Three bosons on a ring with two barriers

Three bosons (ħ = m = 1) move in the continuum on a ring of circumference 8, with −4 ≤ x ≤ 4, in the potential v(x) = 2χ[−2.5, −1.5] + χ[1.75, 2.25], where χ is 1 on its interval and 0 elsewhere. They have the Rydberg-dressed repulsion w(r) = 0.5/[1 + r⁶] along the chord r = (8/π)|sin(πΔx/8)|. E is the lowest level without flux. What does a flux Φ of half a quantum do?

Bounds, including those on w and one-particle levels, are rounded outwards (lower ones down, upper ones up). Tabulated gaps come from the printed numbers.

The lowest one-particle levels are:
Φ | orbital | free wavenumber | energy to first order in v | certified at least
0 | 1 | 0 | 0 + 0.312 | 0.157
0 | 2, 3 | ±(1/4)π | 0.308 + 0.312 ± 0.286 | 0.328, 0.741
0 | 4, 5 | ±(1/2)π | 1.234 + 0.313 ± 0.215 | 1.311, 1.801
½ | 1, 2 | ±(1/8)π | 0.077 + 0.313 ± 0.182 | 0.176, 0.284
Dropping w gives E ≥ 3 × 0.157 = 0.471, and w ≥ w(8/π) ≥ 0.001 for each of three pairs raises that to 0.474.

A preliminary trial state gives E ≤ 0.84. Bazley's inequality w ≥ P[P(w + c)⁻¹P]⁻¹P − c holds for any projection P and shift c > 0. If P keeps the orbital products with energy under the cutoff 0.84 + 3c, all others stay at or above 0.84, and a finite matrix gives the bound. Projected singly, the pairs in the orbitals (1,1,1), even or odd under exchange, would trade means for harmonic means:
pair | number | ⟨w⟩ | 1/⟨1/(w + 0.02)⟩ − 0.02
(1,1) even | 3 | 0.161 | 0.024
First order is about 0.471 + 3 × 0.161 ≈ 0.954. The cutoff 0.9 keeps three states and gives 0.615. The best trial state's main configurations in the first eight orbitals have these uncertified weights.
orbitals | energy | in that matrix's lowest state | in the best trial state
(1,1,1) | 3 × 0.157 = 0.471 | 0.9673 | 0.8661
(1,2,2) | 0.157 + 2 × 0.328 = 0.813 | 0.0327 | 0.1025
(1,1,3) | 2 × 0.157 + 0.741 = 1.055 | left out | 0.0169
(1,3,3) | 0.157 + 2 × 0.741 = 1.639 | left out | 0.0080
(2,3,4) | 0.328 + 0.741 + 1.311 = 2.380 | left out | 0.0016
(1,4,4) | 0.157 + 2 × 1.311 = 2.779 | left out | 0.0013
(2,2,5) | 2 × 0.328 + 1.801 = 2.457 | left out | 0.0013
all others | – | under 0.0005 | 0.0023

Rayleigh–Ritz gives upper bounds, and gaps are relative to w's effect, 0.363.
c | cutoff | states | lower | upper | gap | time
0.02 | 0.9 | 3 | 0.61 | 0.88 | 74% | 20 ms
0.3 | 1.74 | 9 | 0.790 | 0.847 | 16% | 20 ms
0.7 | 2.94 | 22 | 0.825 | 0.837 | 3.3% | 30 ms
1.5 | 5.34 | 54 | 0.8325 | 0.8343 | 0.50% | 30 ms
3 | 9.84 | 144 | 0.83349 | 0.83400 | 0.14% | 30 ms
7 | 21.84 | 470 | 0.83380 | 0.83394 | 0.039% | 0.10 s
15 | 45.84 | 1382 | 0.833857 | 0.833909 | 0.014% | 0.96 s
At the fixed cutoff 21.84, c = 0.35 gives 0.83285, c = 3.5 gives 0.83373, c = 7 gives 0.83380 and c = 7.7 gives only the omitted states' 21.84 − 3 × 7.7 = −1.26. Altogether 0.833857 ≤ E ≤ 0.833909. Even without w, the enclosures of the orbital energies would leave a gap of 4.5×10⁻⁵.

The same method encloses the other state.
state | bound without w | main orbitals and weight | lower | upper | minus E
lowest level at Φ = ½ | 0.528 | (1,1,1), 80% | 0.906748 | 0.906789 | [0.072839, 0.072932]
The flux raises the ground state by between 0.072839 and 0.072932.

Other repulsions give:
w | ground state at Φ = 0 | at Φ = ½ | shift
0.05/[1 + r⁶] | [0.51854, 0.51860] | [0.57981, 0.57985] | [0.06121, 0.06131]
0.125/[1 + r⁶] | [0.58141, 0.58147] | [0.64560, 0.64565] | [0.06413, 0.06424]
0.25/[1 + r⁶] | [0.67440, 0.67448] | [0.74188, 0.74194] | [0.06740, 0.06754]
0.75/[1 + r⁶] | [0.97098, 0.97119] | [1.04889, 1.04908] | [0.07770, 0.07810]